A moment hierarchy for Cr₉ as a 3×3 grid

All 9 sites are Cr³⁺ (s = 3/2). H = Σ J Sᵢ·Sⱼ over 12 bonds (model values, cm⁻¹):
J = 10 on 2–5, 4–5, 5–6, 5–8
J = 6 on 1–2, 1–4, 2–3, 3–6, 4–7, 6–9, 7–8, 8–9
It has 262,144 states and 8 site symmetries. Enclose its ground-state energy E₀.

Bounds, including those in the coupled state's steps, are rounded outwards (lower ones down, upper ones up). Gaps and percentages come from the printed bounds.

Luttinger–Tisza. As a matrix, J + diag(μ) ⪰ 0 for μ = 12 on {1,3,7,9}, 22 on {2,4,6,8} and 40 on {5}. Then H + ½Σ μSᵢ² is a sum of squares, and E₀ ≥ −½Σ μ s(s+1) = −½(4×12×3.75 + 4×22×3.75 + 40×3.75) ≥ −330.00. With s² instead, unentangled states have ⟨H⟩ ≥ −198.00.

Or split H into solvable pieces and their symmetry images, and add up the minima. S(A) sums the spins on the sites A:
  4 S₅·S(2,4,6,8) ≥ −4×(3/2)×(6 + 1) = −42
  6 S₂·S(1,3,5) ≥ −6×(3/2)×(9/2 + 1) = −49.5; likewise S₄·S(1,5,7), S₆·S(3,5,9) and S₈·S(5,7,9)
Pairs in several pieces get their full J: 6 + 4 = 10 on 2–5 (and pairs equivalent by symmetry). So E₀ ≥ −42 − 4×49.5 = −240. Luttinger–Tisza's optimum would make 4 S₅·S(2,4,6,8) ≈ −60, below its minimum.

From above, couple spins of sizes a and b to c (a ⊗ b → c), step by step. In a coupled state Sᵢ acts as gᵢS(A) (projection theorem), with g = 1 at first. Joining A to B adds the energy K times the product S(A)·S(B), where K = Σ J gᵢgⱼ over the bonds between them:
  Align S(1,3,5) to 9/2: g = 1/3.
  Align S(4,8) to 3: g = 1/2.
  S(1,3,5) with S₂, 9/2 ⊗ 3/2 → 3: product (12 − 24.75 − 3.75)/2 = −8.25, K = 2×6×(1/3) + 10×(1/3) = 22/3, energy −60.5; g scales by (24.75 − 8.25)/12 = 11/8 and −3/8.
  S(1,2,3,5) with S₉, 3 ⊗ 3/2 → 9/2: product (24.75 − 12 − 3.75)/2 = 4.5, K = 0, energy 0; g scales by (12 + 4.5)/24.75 = 2/3 and 1/3.
  S(1,2,3,5,9) with S₆, 9/2 ⊗ 3/2 → 3: product (12 − 24.75 − 3.75)/2 = −8.25, K = 6×(11/36) + 10×(11/36) + 6×(1/3) = 62/9, energy −341/6; g scales by (24.75 − 8.25)/12 = 11/8 and −3/8.
  S(1,2,3,5,6,9) with S₇, 3 ⊗ 3/2 → 9/2: product (24.75 − 12 − 3.75)/2 = 4.5, K = 0, energy 0; g scales by (12 + 4.5)/24.75 = 2/3 and 1/3.
  S(1,2,3,5,6,7,9) with S(4,8), 9/2 ⊗ 3 → 3/2: product (3.75 − 24.75 − 12)/2 = −16.5, K = 6×(121/432)×(1/2) + 2×10×(121/432)×(1/2) + 2×6×(1/3)×(1/2) + 6×(11/36)×(1/2) = 2833/432, energy < −108.20.
So E₀ ≤ −60.5 − 341/6 − 108.20 < −225.53, with S = 3/2.

Matrix-product states of spin 3/2 keeping 10, 30 and 100 multiplets (0.7 s) certify E₀ ≤ −232.66, −233.109 and −233.113. From below, minimize ⟨H⟩ over moments that obey ⟨O†O⟩ ≥ 0 for O in a growing span of operators, and two commutator conditions that any ground state meets. Quadratics are Sᵢ·Sⱼ, Sᵢ×Sⱼ and the symmetric traceless tensors SᵢᵃSⱼᵇ (also with i = j). Gaps are relative to the best trial energy, −233.113:
  the identity and the 9 spins, which is Luttinger–Tisza with the best μ (8 moments, <0.1 s): E₀ ≥ −330.00, gap 42%
  + quadratics on the 12 bonds (52 moments, <0.1 s): E₀ ≥ −237.73, gap 2.0%
  + quadratics on 26 pairs within distance 2 (107 moments, <0.1 s): E₀ ≥ −234.24, gap 0.48%
  + quadratics on all 36 pairs (113 moments, 0.2 s): E₀ ≥ −233.73, gap 0.26%
  + ⟨[H, Sᵢ·Sⱼ×Sₖ]⟩ = 0 (113 moments, <0.1 s): E₀ ≥ −233.71, gap 0.26%
  + ⟨[O†, [H, O]]⟩ ≥ 0 (113 moments, 0.4 s): E₀ ≥ −233.57, gap 0.20%
  + Sᵢ(Sⱼ·Sₖ) and Sᵢ·Sⱼ×Sₖ on connected sites (447 moments, 0.6 s): E₀ ≥ −233.165, gap 0.022%
So −25.9073 ≤ E₀/9 ≤ −25.9014. Entanglement gains at least −198 + 233.113 = 35.113 cm⁻¹, and the enclosure's width, 0.052, is 0.15% of that.

The quadratics gain 96.27 in reaching −233.73. That bound falls to −241.25 (8% of the gain lost) without Sᵢ·Sⱼ, falls to −283.65 (52% of the gain lost) without Sᵢ×Sⱼ and barely changes without the tensors.

Uncertified mean ⟨Sᵢ·Sⱼ⟩ in the last relaxation (trial state in brackets):
  distance 1: −2.73 (−2.73) on 8 pairs like 1–2, −2.55 (−2.55) on 4 pairs like 2–5
  distance 2: 2.13 (2.13) on 4 pairs like 1–3, 2.15 (2.15) on 4 pairs like 1–5, 2.13 (2.13) on 4 pairs like 2–4, 2.02 (2.02) on 2 pairs like 2–8
  distance 3: −2.09 (−2.09) on 8 pairs like 1–6
  distance 4: 2.02 (2.02) on 2 pairs like 1–9
The pieces' gap of 3.0% arises as the trial state's unrounded correlations give 4 S₅·S(2,4,6,8) ≈ −40.9 against −42 and 6 S₂·S(1,3,5) ≈ −48.1 against −49.5.

With ⟨H⟩ at most the trial energy, quadratics and commutators certify that in any ground state ⟨Sᵢ·Sⱼ⟩, averaged over the 4 pairs like 2–5, is in [−2.57, −2.53], below the unentangled limit −2.25. Likewise 3.6 ≤ S(S+1) ≤ 4.1, so the total spin is 3/2. As no loop is frustrated, Lieb–Mattis agrees.